A sum of squares for two coupled anharmonic coordinates

(a) A particle in two dimensions has H = −∇² + V with V = 9x⁴ − x²y² + 4y⁴ − y²/4 (ħ²/2m = 1). E₀ is its lowest energy. Enclose E₀ between a sum of squares and a Gaussian.
(b) As in (a), with V = 9x⁴ − x²y² + 4y⁴ − y²/2.
(c) As in (a), with V = 9x⁴ − x²y² + 4y⁴ − 2y².

Bounds are rounded outwards (lower ones down, upper ones up). Gaps and percentages come from the rounded numbers as printed.

(a) For any real vector field W, H = ΣAᵢ†Aᵢ + U with Aᵢ = ∂ᵢ + Wᵢ and U = V + div W − |W|². So E₀ ≥ min U.

W = (3x/2, 3y/2) has div W = 3 and |W|² = 9x²/4 + 9y²/4, so
  U = 9x⁴ − x²y² + 4y⁴ − 9x²/4 − 5y²/2 + 3
    = 9(x² − y²/18 − 1/8)² + (143/36)(y² − 189/572)² + 2775/1144
and E₀ ≥ 2775/1144 > 2.42.

Upper bound. Let ψ² be Gaussian with variances (α, β) and mean 0, so that its kinetic energy is 1/(4α) + 1/(4β). Here ⟨V⟩ = 27α² − αβ + 12β² − β/4. With α = 1/6 and β = 1/4, E₀ ≤ (3/2 + 1) + (3/4 − 1/24 + 3/4 − 1/16) = 187/48 < 3.90.

So 2.42 ≤ E₀ ≤ 3.90, a gap of 39% of the zero-point energy (3.79). Numerically (uncertified) E₀ ≈ 3.790. On the same scale the lower bound misses it by 36%, and the upper by 2.9%.

(b) W = (3x/2, 3y/2) has div W = 3 and |W|² = 9x²/4 + 9y²/4, so
  U = 9x⁴ − x²y² + 4y⁴ − 9x²/4 − 11y²/4 + 3
    = 9(x² − y²/18 − 1/8)² + (143/36)(y² − 207/572)² + 669/286
and E₀ ≥ 669/286 > 2.33.

Upper bound. Here ⟨V⟩ = 27α² − αβ + 12β² − β/2. With α = 1/6 and β = 1/4, E₀ ≤ (3/2 + 1) + (3/4 − 1/24 + 3/4 − 1/8) = 23/6 < 3.84.

So 2.33 ≤ E₀ ≤ 3.84, a gap of 40% of the zero-point energy (3.75). Numerically (uncertified) E₀ ≈ 3.731. On the same scale the lower bound misses it by 37%, and the upper by 2.9%.

(c) W = (3x/2, 3y/2) has div W = 3 and |W|² = 9x²/4 + 9y²/4, so
  U = 9x⁴ − x²y² + 4y⁴ − 9x²/4 − 17y²/4 + 3
    = 9(x² − y²/18 − 1/8)² + (143/36)(y² − 315/572)² + 1893/1144
and E₀ ≥ 1893/1144 > 1.65.

W = (2x, y) has div W = 3 and |W|² = 4x² + y², so
  U = 9x⁴ − x²y² + 4y⁴ − 4x² − 3y² + 3
    = 9(x² − y²/18 − 2/9)² + (143/36)(y² − 58/143)² + 272/143
and E₀ ≥ 272/143 > 1.90.

Upper bound. Here ⟨V⟩ = 27α² − αβ + 12β² − 2β. With α = 1/6 and β = 1/4, E₀ ≤ (3/2 + 1) + (3/4 − 1/24 + 3/4 − 1/2) = 83/24 < 3.46.

So 1.90 ≤ E₀ ≤ 3.46, a gap of 43% of the zero-point energy (3.60). Numerically (uncertified) E₀ ≈ 3.346. On the same scale the lower bounds 1.65 and 1.90 miss it by 47% and 40%, and the upper by 3.2%.